Nucleation of superconductivity at a surface in a reversing magnetic field

The linearized Ginzburg–Landau operator H = −∂²/∂x² + (−i∂/∂y − A(x))² acts in the continuum half-plane, with ∂ψ/∂x = 0 at x = 0. The field B = A′ is −0.5 for 0 < x < 1 and 1 for x > 1, and A(0) = 0. Enclose E, the bottom of the spectrum.

Bounds are rounded outwards (lower ones down, upper ones up), and the least values of G and the parabolas' minima are rounded down. Gaps come from the printed numbers.

Here A = −½x and x − 1.5 in turn. For ψ = e^(iky)f(x), the potential for f is (A − k)², with lowest level E(k).

From above, take f = 15 − 2x − x² on 0 < x < 3, and 0 elsewhere.
x | ∫f² | ∫f′² | ∫Af² | ∫A²f²
0 to 1 | 2813/15 | 28/3 | −2609/60 | 5839/420
1 to 3 | 1696/15 | 224/3 | 16/3 | 1976/105
The best k is ⟨A⟩ ≈ −0.1269, with energy 0.2794 + 0.1089 − 0.0161, so E ≤ 0.373.

At k = −0.1, for any continuous F, expanding ∫(f′ + Ff)² ≥ 0 bounds E(k) by the least of G = F′ − F² + (A + 0.1)².
x | F | G | least
0 to 0.25 | 0.28x | 0.29 − 0.1x + 0.1716x² | 0.275
0.25 to 0.5 | 0.28x | 0.29 − 0.1x + 0.1716x² | 0.275
0.5 to 0.75 | 0.28x | 0.29 − 0.1x + 0.1716x² | 0.282
0.75 to 1 | 0.03 + 0.24x | 0.2491 − 0.1144x + 0.1924x² | 0.271
1 to 1.25 | −0.13 + 0.4x | 2.3431 − 2.696x + 0.84x² | 0.285
1.25 to 1.5 | −0.28 + 0.52x | 2.4016 − 2.5088x + 0.7296x² | 0.280
1.5 to 1.75 | −0.34 + 0.56x | 2.4044 − 2.4192x + 0.6864x² | 0.272
1.75 to 2 | −0.34 + 0.56x | 2.4044 − 2.4192x + 0.6864x² | 0.272
2 to 2.25 | −0.26 + 0.52x | 2.4124 − 2.5296x + 0.7296x² | 0.271
2.25 to 2.5 | 0.01 + 0.4x | 2.3599 − 2.808x + 0.84x² | 0.294
above 2.5 | −1.49 + x | 0.7399 + 0.18x | 1.189
The boundary term has the right sign, as F(0) = 0 ≥ 0, so E(−0.1) ≥ 0.271, against an uncertified estimate of 0.326.

Outside −3 ≤ k ≤ 2.5, |A − k| ≥ 2.5 for 0 ≤ x ≤ 1. Any zero of A − k then has 2.5 magnetic lengths of uniform field on each side. Cut out with Neumann ends, that oscillator starts above 0.98|B|, and the potential is higher everywhere else, so E(k) ≥ 0.98. In between, E(k) − k² is a minimum of functions linear in k, so it's concave and lies above its chords. Fine step potentials bound E(k) at each node:
k | E(k) ≥ | parabola below E back to the last node (rounded) | its minimum
−3 | 8.158 | – | –
−0.6 | 0.528 | k² + 0.4208k + 0.4205 | 0.528 at −0.6
−0.1 | 0.326 | k² + 0.2960k + 0.3456 | 0.323 at −0.15
0 | 0.338 | k² + 0.2200k + 0.3380 | 0.326 at −0.1
0.3 | 0.463 | k² + 0.1167k + 0.3380 | 0.338 at 0
1.1 | 0.946 | k² − 0.7963k + 0.6119 | 0.453 at 0.40
2.5 | 0.999 | k² − 3.5621k + 3.6544 | 0.482 at 1.78
The weakest stretch, −0.6 to −0.1, gives E ≥ 0.323.

Finite elements at k = −0.121 give E ≤ 0.325977. Adding nodes where the bound is weakest, with each E(k) bounded to five places:
nodes | weakest k | lower | gap/max abs(B) | seconds
2 | 0.40 | −3.5 | 3.8 | 0.4
4 | 0.27 | 0.263 | 0.063 | 0.7
7 | −0.15 | 0.3240 | 0.0020 | 1
9 | −0.12 | 0.325919 | 5.8e-5 | 1
With 9 nodes, the parabolas stay above the unrounded upper bound outside [−0.13, −0.1], so any minimizing k lies there.

At k = −0.121, ⟨x⟩ ≈ 0.89, ⟨(A − k)²⟩ ≈ 0.110 and E″ ≈ 1.7, and the regions hold 0.6160 and 0.3840 of the state (uncertified). The band dips at least 0.674 below the bulk Landau level 1.